A particle in a convex quadrilateral

The vertices are A(2, 0), B(6, 4), C(4, 6) and D(0, 1). Bound the lowest eigenvalue λ of the continuum −∇² with hard walls.

Bounds are rounded outwards (lower ones down, upper ones up), and mean energies are rounded up. Gaps come from the printed bounds.

Each side has a linear function d that vanishes on it, and a point's distance from it is d/|∇d|.

side | function | length | value at (3, 3) | length/distance
AB | d₁ = y + 2 − x | 4√2 | 2 | 4
BC | d₂ = 10 − x − y | 2√2 | 4 | 1
CD | d₃ = 5x + 4 − 4y | √41 | 7 | 41/7
DA | d₄ = x + 2y − 2 | √5 | 7 | 5/7

The area is S = 15, the perimeter P = 17.124, and the last column adds up to Q = 11.571. As 9d₁ + d₂ + 2d₃ = 36, the inradius is R ≤ 36/(9√2 + √2 + 2√41) ≤ 1.336. With j = 2.4048255… the first zero of J₀, the classical inequalities for convex regions give:

name | inequality | bound
Hersch | λ ≥ (π/2R)² | 1.382
Makai | λ ≥ (πP/4S)² | 0.8039
Faber–Krahn | λ ≥ πj²/S | 1.211
Pólya–Szegő | λ ≤ j²Q/2S | 2.231
Pólya | λ ≤ (πP/2S)² | 3.216

Next, |∇ψ|² = (1/9)(∂xψ − 2∂yψ)² + (4/9)(∂xψ + ∂yψ)² + (1/9)(2∂xψ − ∂yψ)². The longest chords in these directions are (4/3)×(1, −2) (between C and (16/3, 10/3)), (9/2)×(1, 1) (between D and (9/2, 11/2)) and (9/7)×(2, −1) (between B and (24/7, 37/7)). On a chord t×v, the squared derivative along v costs at least π²/t², so λ ≥ π²(1/16 + 16/729 + 49/729) ≥ 1.496.

Barta's bound is the infimum of −∇²φ/φ for a positive φ. With φ = d₁^0.9 d₂^0.9 d₃ d₄^0.5 that ratio is

0.18/d₁² + 0.18/d₂² + 1.25/d₄² + 16.2/(d₁d₃) − 0.9/(d₁d₄) + 1.8/(d₂d₃) + 2.7/(d₂d₄) + 3/(d₃d₄).

Exact Bernstein coefficients on 24 triangles show it to be at least 1.32. At (3.7, 3.5), where d = (1.8, 2.8, 8.5, 8.7), it is 1.323. This bound is below Hersch's.

Crouzeix–Raviart elements prove λ₂ ≥ 2.70, so Temple's bound is mean − variance/(2.70 − mean). The trial states are d₁d₂d₃d₄ times a polynomial. The mean energy and variance below belong to the polynomial that is best for Temple, and Rayleigh's upper bound has its own.

degree | terms | mean | variance | Temple | Rayleigh | gap/Rayleigh | time
0 | 1 | 1.900 | 0.772 | 0.935 | 1.900 | 51% | 4 ms
1 | 3 | 1.878 | 0.472 | 1.303 | 1.877 | 31% | 5 ms
2 | 6 | 1.8533 | 0.02312 | 1.825 | 1.852 | 1.5% | 9 ms
4 | 15 | 1.86847 | 0.01844 | 1.8462 | 1.8497 | 0.19% | 10 ms
6 | 28 | 1.8729 | 0.0206 | 1.8479 | 1.8496 | 0.092% | 20 ms
8 | 45 | 1.8637 | 0.01272 | 1.8484 | 1.8496 | 0.065% | 30 ms

Lehmann–Goerisch with 406 quintic finite-element functions gives 1.849567 ≤ λ ≤ 1.849568. At A, with 108.4°, ψ grows as r^1.66, but these polynomials as r².